Ising model on the stuffed kagome lattice, with J₁, J₁′, J₂, J₃ and J₃′

The infinite stuffed kagome lattice consists of the integer points (x, y), of type A where x and y are both even and B elsewhere, with metric R² = x² + xy + y². Each site has a spin σ = ±1, and H = Σ J σᵢσⱼ, counting each pair once, with couplings labelled by symmetry class.

class | R² | example | pairs per site
1 | 1 | (0,0) to (1,0), A–B | 3/2
1′ | 1 | (1,0) to (0,1), B–B | 3/2
2 | 3 | (0,0) to (1,1), A–B | 3/2
3 | 4 | (0,1) to (2,1), B–B, ends share no class-1 neighbours | 3/2
3′ | 4 | (0,0) to (2,0), A–A | 3/4

Bound the ground-state energy per site, E₀, for (J₁, J₁′, J₂, J₃, J₃′) = (4, 4, −1, 1, −1), (−3, −1, 1, 1, 1), (3, 2, 1, 1, 1), (3, 1, 1, 1, 3) and (5, 3, 1, 1, 3).

With spatial averages C = ⟨σᵢσⱼ⟩, the energy per site is E = (3/2)J₁C₁ + (3/2)J₁′C₁′ + (3/2)J₂C₂ + (3/2)J₃C₃ + (3/4)J₃′C₃′. An inequality that holds in every state of a small cluster can be averaged over all the cluster's symmetry images. That makes it a linear constraint on these moments in any configuration, periodic or not. Below, a, b, c, … are the values on a cluster's sites, in order, and brackets give the classes of their pairs. Each step adds a constraint that the last optimum violates, and minimizes E again. The steps were picked from a wider search, with the final certificate known.

For (4, 4, −1, 1, −1), E = 6C₁ + 6C₁′ − (3/2)C₂ + (3/2)C₃ − (3/4)C₃′. Term by term, E ≥ −63/4 at the moments (C₁, C₁′, C₂, C₃, C₃′) = (−1, −1, 1, −1, 1).
On the equilateral triangle a (0,0), b (1,0), c (0,1) [ab, ac in class 1; bc in 1′], ⟨(a+b+c)²⟩ = 3 + 4C₁ + 2C₁′ ≥ 1, as the sum is odd, so L₁ = 1 + 2C₁ + C₁′ ≥ 0. It was −2 at the last optimum; now linear programming gives E ≥ −39/4 at (0, −1, 1, −1, 1).
On the straight row a (0,1), b (1,1), c (2,1) [ab, bc in 1′; ac in 3], (a+b+c)² ≥ 1 gives L₂ = 1 + 2C₁′ + C₃ ≥ 0. It was −2; now E ≥ −27/4 at (−1/2, 0, 1, −1, 1).
On (0,0), (2,0), (0,1) [ac in 1; bc in 2; ab in 3′], (a−b+c)² ≥ 1 gives L₃ = 1 + C₁ − C₂ − C₃′ ≥ 0. It was −3/2; now E ≥ −6 at (0, −1, 1, 1, 0).
On (0,0), (−2,1), (0,1) [ac in 1; ab in 2; bc in 3], (a−b+c)² ≥ 1 gives L₄ = 1 + C₁ − C₂ − C₃ ≥ 0. It was −1; now E ≥ −23/4 at (−1/3, −1/3, 1, −1/3, −1/3).
The certificate is E + 23/4 = (5/2)L₁ + (7/4)L₂ + (3/4)L₃ + (1/4)L₄ + (1/2)(1 − C₂), in which no term is negative. From above, a search of periodic cells suggests σ = +1 only where x − y ≡ 0 mod 3 (12-site √3×√3 cell). Per cell 12 of 18, 12 of 18, 0 of 18, 12 of 18 and 6 of 9 pairs are antiparallel, which matches the optimum, so E₀ = −23/4.
Relative to the ordering energy (a uniformly random configuration’s energy minus this one’s), 23/4, the gap went 174%, 70%, 17%, 4.3%, 0, and dropping one constraint reopens it to 70% (L₁), 57% (L₂), 17% (L₃) or 4.3% (L₄). As C₃ = −1/3 + (2/3)L₁ − (1/3)L₂ − (4/3)L₄ + (4/3)(1 − C₂), any configuration within ε of E₀ has −1/3 − (16/3)ε ≤ C₃ ≤ −1/3 + (8/3)ε.

For (−3, −1, 1, 1, 1), E = −(9/2)C₁ − (3/2)C₁′ + (3/2)C₂ + (3/2)C₃ + (3/4)C₃′. With L₁ to L₄, E ≥ −39/4 at (1, 1, −1, −1, −1).
On (0,0), (1,0), (1,1) [ab in 1; bc in 1′; ac in 2], (a−b+c)² ≥ 1 gives L₅ = 1 − C₁ − C₁′ + C₂ ≥ 0. It was −2; now E ≥ −27/4 at (1, 1, 1, −1, −1).
On (0,0), (1,0), (2,0) [ab, bc in 1; ac in 3′], (a−b+c)² ≥ 1 gives L₆ = 1 − 2C₁ + C₃′ ≥ 0. It was −2; now E ≥ −21/4 at (1, 1, 1, −1, 1).
On the sites of L₄, (b+c−a)² ≥ 1 gives L₇ = 1 − C₁ − C₂ + C₃ ≥ 0. It was −2; now E ≥ −9/2 at (1/2, 0, −1/2, −1, 0).
The certificate is E + 9/2 = (3/8)L₂ + (9/4)L₅ + (3/4)L₆ + (3/4)L₇ + (3/8)(1 + C₃). Take σ = +1 only at (0,0), (1,0), (3,0), (0,1), (3,1), (0,3), (1,3), with periods (4,0), (0,4) (16-site 2×2 cell). Per cell 6 of 24, 12 of 24, 18 of 24, 24 of 24 and 6 of 12 pairs are antiparallel, which matches the optimum, so E₀ = −9/2.
Relative to the ordering energy, 9/2, the gap went 117%, 50%, 17%, 0, and dropping one constraint reopens it to 17% (L₂), 83% (L₅), 28% (L₆) or 17% (L₇). For general couplings the multipliers are (6J₁′ + 3J₂ − 3J₁ − 3J₃′)/8 on L₂, (3J₂ − 3J₁ − 3J₃′)/4 on L₅, 3J₃′/4 on L₆, (−3J₁ − 3J₂ − 3J₃′)/4 on L₇ and (9J₁ − 6J₁′ + 3J₂ + 12J₃ + 9J₃′)/8 on (1 + C₃). Varying J₃ alone, the proof holds for J₃ ≥ 3/4.

For (3, 2, 1, 1, 1), E = (9/2)C₁ + 3C₁′ + (3/2)C₂ + (3/2)C₃ + (3/4)C₃′. With L₁ to L₇, E ≥ −6 at (−1/2, 0, −1, −1, −1).
On the sites of L₄, (a+b+c)² ≥ 1 gives L₈ = 1 + C₁ + C₂ + C₃ ≥ 0. It was −3/2; now E ≥ −93/20 at (−1/5, −3/5, −1, 1/5, −1).
On (1,0), (0,1), (1,1) [all pairs in class 1′], (a+b+c)² ≥ 1 gives L₉ = 1 + 3C₁′ ≥ 0. It was −4/5; now E ≥ −17/4 at (−1/3, −1/3, −1, 1/3, −1).
On the sites of L₆, (a+b+c)² ≥ 1 gives L₁₀ = 1 + 2C₁ + C₃′ ≥ 0. It was −2/3; now E ≥ −15/4 at (−1/3, −1/3, −1, 1/3, −1/3).
On a (2,−1), b (0,0), c (1,0), d (2,0), e (0,1) [ad, bc, be, cd in 1; ac, ce in 1′; ab, de in 2; ae in 3; bd in 3′], ⟨(a+b+c+d+e)²⟩ = 5 + 8C₁ + 4C₁′ + 4C₂ + 2C₃ + 2C₃′ ≥ 1, so L₁₁ = 2 + 4C₁ + 2C₁′ + 2C₂ + C₃ + C₃′ ≥ 0. It was −2; now E ≥ −3 at (−1/2, 0, 1/2, −1, 0).
The certificate is E + 3 = (9/16)L₂ + (3/8)L₃ + (3/16)L₁₀ + (15/16)L₁₁. Take σ = +1 only at (0,0), (1,1), (2,1), (1,2), (3,2), (2,3), (3,3), with periods (4,0), (0,4) (16-site 2×2 cell). Per cell 18 of 24, 12 of 24, 6 of 24, 24 of 24 and 6 of 12 pairs are antiparallel, which matches the optimum, so E₀ = −3.
Relative to the ordering energy, 3, the gap went 100%, 55%, 42%, 25%, 0, and dropping one constraint reopens it to 8.3% (L₂) or 25% (L₁₁). Dropping just L₃ or L₁₀ costs nothing. For general couplings the multipliers are (3J₁′ − 6J₃)/2 on L₁, (6J₁′ + 12J₃ + 3J₃′ − 3J₁ − 9J₂)/16 on L₂, (3J₁ − 6J₁′ − 3J₂ + 12J₃ − 3J₃′)/8 on L₃, (3J₁ − 6J₁′ − 15J₂ + 12J₃ + 9J₃′)/16 on L₁₀ and (3J₁ − 6J₁′ + 9J₂ + 12J₃ − 3J₃′)/16 on L₁₁. Varying J₂ alone, the proof holds for −2/3 ≤ J₂ ≤ 6/5. Below −2/3 the structure is beaten by σ = +1 only where x − y ≡ 0 mod 3 (12-site √3×√3 cell), with moments (−1/3, −1/3, 1, −1/3, −1/3). Above 6/5 it is beaten by σ = −1 only at (0,0), (2,0), (0,1), (3,1), (0,2), (1,2), with periods (2,2), (−2,4) (12-site √3×√3 cell), with moments (−1/3, −1/3, −1/3, −1/3, 1).

For (3, 1, 1, 1, 3), E = (9/2)C₁ + (3/2)C₁′ + (3/2)C₂ + (3/2)C₃ + (9/4)C₃′. With L₁ to L₁₁, E ≥ −15/4 at (0, 0, 0, −1, −1).
On (0,0), (2,0), (0,2) [all pairs in class 3′], (a+b+c)² ≥ 1 gives L₁₂ = 1 + 3C₃′ ≥ 0. It was −2; now E ≥ −13/4 at (−1/3, 0, 1/3, −1, −1/3).
The certificate is E + 13/4 = (3/4)L₁₀ + (3/4)L₁₁ + (1/4)L₁₂ + (3/4)(1 + C₃). Take σ = −1 only at (0,0), (1,0), (3,0), (0,1), (1,1), (2,2), (0,3), (3,3), with periods (4,0), (0,4) (16-site 2×2 cell). Per cell 16 of 24, 12 of 24, 8 of 24, 24 of 24 and 8 of 12 pairs are antiparallel, which matches the optimum, so E₀ = −13/4.
Relative to the ordering energy, 13/4, the gap went 15%, 0, and dropping one constraint reopens it to 15% (L₁₀), 15% (L₁₁) or 15% (L₁₂). The simpler choice of σ = −1 only where 2x + y ≡ 0, 1 mod 4 (8-site cell) has moments (−1/3, −1/3, 1/3, −1/3, −1/3), so the certificate's nonzero term is 1 + C₃ = 2/3, and it lies (3/4)·(2/3) = 1/2 above the lower bound.

For (5, 3, 1, 1, 3), E = (15/2)C₁ + (9/2)C₁′ + (3/2)C₂ + (3/2)C₃ + (9/4)C₃′. With L₁ to L₁₂, E ≥ −19/4 at (−1/3, −1/3, 1/3, −1/3, −1/3).
The certificate is E + 19/4 = (3/2)L₁ + (3/4)L₂ + (3/4)L₁₀ + (3/4)L₁₁ + (1/4)L₁₂. Take σ = −1 only where 2x + y ≡ 0, 1 mod 4 (8-site cell). Per cell 8 of 12, 8 of 12, 4 of 12, 8 of 12 and 4 of 6 pairs are antiparallel, which matches the optimum, so E₀ = −19/4.
Relative to the ordering energy, 19/4, dropping one constraint reopens the gap to 5.3% (L₁), 7.0% (L₂), 4.2% (L₁₀) or 21% (L₁₁). Dropping just L₁₂ costs nothing. The simpler choice of σ = −1 on type A and σ = +1 on type B has moments (−1, 1, −1, 1, 1), so the certificate's nonzero terms are L₂ = 4 and L₁₂ = 4, and it lies (3/4)·4 + (1/4)·4 = 4 above the lower bound.

The searches whose results were kept took 0.02 s, with candidate clusters and inequalities already listed.